Local energies for the four-state quantum Potts model on two triangles that share a side

The bonds ⟨ij⟩ are 1–2, 1–3, 2–3, 2–4, 3–4. Each site has one of four colours. A bond with equal colours has energy J, and each change of one site's colour has amplitude −h. Enclose the lowest eigenvalue E₀ for
  (a) J = −6 on 2–3 and 3 elsewhere; h = 2 on sites 1, 4 and 1 elsewhere
  (b) J = 6 on 2–3 and −4 elsewhere; h = 1

Bounds are rounded outwards (lower ones down, upper ones up). Percentages come from the rounded numbers as printed.

(a) No off-diagonal element is positive, so by Perron–Frobenius some ground state is nonnegative and has every symmetry. Up to the site permutations (1 4) and (2 3), and renaming the colours, the amplitudes (with their weights) are ψ₁ on AAAA (4), ψ₂ on AAAB (24), ψ₃ on AABA (24), ψ₄ on AABB (24), ψ₅ on AABC (96), ψ₆ on ABBA (12), ψ₇ on ABBC (24), ψ₈ on ABCA (24), ψ₉ on ABCD (24). The weight w counts the configurations that share an amplitude. H is symmetric for the squared norm Σ wψ², and ⟨H⟩ = Σ wψ(Hψ)/Σ wψ². On the amplitudes, H acts as
  (Hψ)₁ = 6ψ₁ − 12ψ₂ − 6ψ₃
  (Hψ)₂ = −2ψ₁ − 4ψ₂ − 2ψ₄ − 4ψ₅ − 2ψ₆ − 4ψ₇
  (Hψ)₃ = −ψ₁ + 4ψ₃ − 4ψ₄ − 8ψ₅ − ψ₆ − 2ψ₈
  (Hψ)₄ = −2ψ₂ − 4ψ₃ + 6ψ₄ − 12ψ₅
  (Hψ)₅ = −ψ₂ − 2ψ₃ − 3ψ₄ − 3ψ₅ − ψ₇ − 2ψ₈ − 3ψ₉
  (Hψ)₆ = −4ψ₂ − 2ψ₃ − 6ψ₆ − 8ψ₇ − 4ψ₈
  (Hψ)₇ = −4ψ₂ − 4ψ₅ − 4ψ₆ − 10ψ₇ − 2ψ₉
  (Hψ)₈ = −2ψ₃ − 8ψ₅ − 2ψ₆ − 2ψ₈ − 4ψ₉
  (Hψ)₉ = −12ψ₅ − 2ψ₇ − 4ψ₈
The row sums are −12, −18, −12, −12, −15, −24, −24, −18, −18, so E₀ ≥ −24 (Gershgorin).

For any positive ψ, the lowest level is a weighted average of the entry-by-entry ratios Hψ/ψ, as the overlap of ψ with that nonnegative ground state shows. So the least ratio is a lower bound (Barta), while ⟨H⟩ is an upper bound. ψ = (2, 3, 2, 2, 2, 5, 5, 3, 3) gives Hψ = (−36, −58, −29, −26, −39, −98, −96, −48, −46), with ratios of about −18, −19.33, −14.5, −13, −19.5, −19.6, −19.2, −16, −15.33. The least gives E₀ ≥ −98/5 = −19.6, and ⟨H⟩ = (−288 − 4176 − 1392 − 1248 − 7488 − 5880 − 11520 − 3456 − 3312)/(16 + 216 + 96 + 96 + 384 + 300 + 600 + 216 + 216) = −1938/107 ≤ −18.1121.

ψ = (7, 11, 5, 5, 6, 18, 18, 8, 8) gives Hψ = (−120, −200, −89, −84, −112, −338, −336, −142, −140), with ratios of about −17.14, −18.18, −17.8, −16.8, −18.67, −18.78, −18.67, −17.75, −17.5. The least gives E₀ ≥ −169/9 ≥ −18.7778, and ⟨H⟩ = (−3360 − 52800 − 10680 − 10080 − 64512 − 73008 − 145152 − 27264 − 26880)/(196 + 2904 + 600 + 600 + 3456 + 3888 + 7776 + 1536 + 1536) ≤ −18.3948.

Hence −18.7778 ≤ E₀ ≤ −18.3948, a gap of 3.1% of the trial energy's depth below the best unsymmetrized configuration (at −6). Numerically (uncertified) E₀ ≈ −18.4123, so the lower bound has 95% of the slack.

(b) Now
  (Hψ)₁ = −10ψ₁ − 6ψ₂ − 6ψ₃
  (Hψ)₂ = −ψ₁ − 4ψ₂ − 2ψ₄ − 4ψ₅ − ψ₆ − 2ψ₇
  (Hψ)₃ = −ψ₁ − 10ψ₃ − 2ψ₄ − 4ψ₅ − ψ₆ − 2ψ₈
  (Hψ)₄ = −2ψ₂ − 2ψ₃ − 8ψ₄ − 8ψ₅
  (Hψ)₅ = −ψ₂ − ψ₃ − 2ψ₄ − 8ψ₅ − ψ₇ − ψ₈ − 2ψ₉
  (Hψ)₆ = −2ψ₂ − 2ψ₃ + 6ψ₆ − 4ψ₇ − 4ψ₈
  (Hψ)₇ = −2ψ₂ − 4ψ₅ − 2ψ₆ + 4ψ₇ − 2ψ₉
  (Hψ)₈ = −2ψ₃ − 4ψ₅ − 2ψ₆ − 2ψ₈ − 2ψ₉
  (Hψ)₉ = −8ψ₅ − 2ψ₇ − 2ψ₈
The row sums are −22, −14, −20, −20, −16, −6, −6, −12, −12, so E₀ ≥ −22.

ψ = (5, 2, 4, 3, 2, 2, 1, 2, 2) gives Hψ = (−86, −31, −65, −52, −35, −12, −16, −28, −22), with ratios of about −17.2, −15.5, −16.25, −17.33, −17.5, −6, −16, −14, −11. The least gives E₀ ≥ −35/2 = −17.5, and ⟨H⟩ = (−1720 − 1488 − 6240 − 3744 − 6720 − 288 − 384 − 1344 − 1056)/(100 + 96 + 384 + 216 + 384 + 48 + 24 + 96 + 96) = −5746/361 ≤ −15.9168.

ψ = (17, 6, 12, 11, 7, 3, 3, 5, 5) gives Hψ = (−278, −100, −200, −180, −114, −50, −44, −78, −72), with ratios of about −16.35, −16.67, −16.67, −16.36, −16.29, −16.67, −14.67, −15.6, −14.4. The least gives E₀ ≥ −50/3 ≥ −16.6667, and ⟨H⟩ = (−18904 − 14400 − 57600 − 47520 − 76608 − 1800 − 3168 − 9360 − 8640)/(1156 + 864 + 3456 + 2904 + 4704 + 108 + 216 + 600 + 600) ≤ −16.2924.

Hence −16.6667 ≤ E₀ ≤ −16.2924, a gap of 5.9% of the trial energy's depth below the best unsymmetrized configuration (at −10). Numerically E₀ ≈ −16.3141, so the lower bound has 94% of the slack.